The first gap of a non-separable three-dimensional optical lattice, without searching the zone

An atom in the infinite continuum has H = −(∂x² + 2∂y² + 1.5∂z²) + V, of period 2π in each coordinate, with

V = −C₁ − C₂ − 1.5 C₃ − 0.3 C₄ − 0.6 C₅ + 0.5 C₆ + 0.6 C₇
C₁ = cos x
C₂ = cos y
C₃ = cos z
C₄ = cos x cos y
C₅ = cos x cos z
C₆ = cos 2x cos z
C₇ = cos x cos y cos 2z

All quantities are dimensionless, and Eₙ(k) is the nth Bloch level. Bound Δ = min E₂(k) − max E₁(k).

Bounds are rounded outwards (lower ones down, upper ones up). Percentages and bounds on Δ come from the printed numbers.

First compare with separable potentials. For factors in [−1, 1], a product falls short of 1 by at most the sum of their shortfalls, and is at most the mean of their squares. Both bounds are exact at the origin:

−1 + cos x + cos y ≤ C₄ ≤ 1/2 + (1/4) cos 2x + (1/4) cos 2y
−1 + cos x + cos z ≤ C₅ ≤ 1/2 + (1/4) cos 2x + (1/4) cos 2z
−1 + cos 2x + cos z ≤ C₆ ≤ 1/2 + (1/4) cos 4x + (1/4) cos 2z
−2 + cos x + cos y + cos 2z ≤ C₇ ≤ 1/2 + (1/6) cos 2x + (1/6) cos 2y + (1/6) cos 4z
V ≥ V₋ = −2.15 − 0.4 cos x + 0.275 cos 2x − 0.4 cos y − 0.075 cos 2y − cos z + 0.45 cos 2z
V ≤ V₊ = 1.45 − 1.9 cos x + 0.1 cos 2x + 0.125 cos 4x − 1.3 cos y + 0.1 cos 2y − 2.1 cos z + 0.125 cos 2z + 0.1 cos 4z

Their bands are sums of one-dimensional bands, whose edges are periodic or antiperiodic levels. Leaving out the constants:

axis | V₋: band 1 starts above | V₋: band 2 starts above | V₊: band 1 ends below
x | −0.072 | 0.387 | −0.958
y | −0.041 | 0.692 | −0.226
z | −0.257 | 0.678 | −0.905

So E₁ ≤ 1.45 − 0.958 − 0.226 − 0.905 = −0.639 and, exciting along x, E₂ ≥ −2.15 + 0.387 − 0.041 − 0.257 = −2.061. These bounds overlap, so they don't decide whether there is a gap.

Next put walls at x, y, z = ±π. Every Bloch state is allowed by free (Neumann) walls, and every state within hard (Dirichlet) walls obeys any Bloch condition. So at all k, E₂ is at least the second free level N₂, and E₁ at most the first hard level D₁. The box's states separate by parity. Term by term V ≥ −(1×1 + 1×1 + 1.5×1 + 0.3×1 + 0.6×1 + 0.5×1 + 0.6×1) = −5.5, and subdividing the cell proves V ≥ v = −3.44.

The factor cosⁿ(x/2) vanishes on the walls, and has ⟨−∂x²⟩ = n²/(8n − 4) and ⟨cos hx⟩ = n!²/[(n − h)!(n + h)!]. The product with n = 2, 2 and 2 has kinetic energy 1/3 + 2/3 + 1/2, and ⟨C₁⟩ = 2/3, ⟨C₂⟩ = 2/3, ⟨C₃⟩ = 2/3, ⟨C₄⟩ = 4/9, ⟨C₅⟩ = 4/9, ⟨C₆⟩ = 1/9 and ⟨C₇⟩ = 2/27. So D₁ ≤ −1.133.

N₂ is the least of the second all-even free level and the other parities' lowest ones.

In large bases of sines and cosines, Ritz's method and a Schur complement, with V ≥ −3.44 on the omitted functions, give:

walls | first function | its energy | lowest level | second level
free | 1 | 0 | [−1.413, −1.412] | [0.709, 0.710]
free | sin(z/2) | 1.125 | [0.170, 0.171] | –
free | sin(y/2) | 1 | [−0.170, −0.169] | –
free | sin(x/2) | 0.75 | [−0.28667, −0.28666] | –
free | sin(y/2) sin(z/2) | 2.125 | [1.558, 1.559] | –
free | sin(x/2) sin(z/2) | 1.725 | [1.254, 1.255] | –
free | sin(x/2) sin(y/2) | 1.675 | [0.864, 0.865] | –
free | sin(x/2) sin(y/2) sin(z/2) | 2.65 | [2.347, 2.348] | –
hard | cos(x/2) cos(y/2) cos(z/2) | −0.85 | [−1.20773, −1.20772] | –

So N₂ ≥ −0.28667, from the sin(x/2) level, D₁ ≤ −1.20772, and Δ ≥ 0.92105. Conversely, E₂ ≤ −0.28666 at k = (1/2, 0, 0) and E₁ ≥ −1.20773 at (1/2, 1/2, 1/2), so Δ ≤ 0.92107. Reflected in the walls, a box's states are Bloch states, and here the walls lose nothing within the precision. Smaller bases, with at least one function for each level, fall short of that upper bound on Δ as follows.

kinetic energy up to | free functions | N₂ ≥ | D₁ ≤ | Δ ≥ | relative shortfall | time
1 | 9 | −2.18 | −0.84 | −1.34 | 245% | 42 ms
2.5 | 21 | −1.23 | −0.84 | −0.39 | 142% | 0.1 s
5 | 48 | −0.37 | −1.12 | 0.75 | 19% | 54 ms
10 | 115 | −0.2873 | −1.2047 | 0.9174 | 0.40% | 45 ms
20 | 287 | −0.28669 | −1.20763 | 0.92094 | 0.014% | 59 ms
40 | 754 | −0.28667 | −1.20772 | 0.92105 | 0.0022% | 0.1 s

Moving one pair of walls to 0 and 2π gives N₂ ≥ −1.396 and D₁ ≤ −0.074 for x; N₂ ≥ −1.26 and D₁ ≤ −0.117 for y; N₂ ≥ −1.378 and D₁ ≤ 0.316 for z. Each of these fails to separate the bands.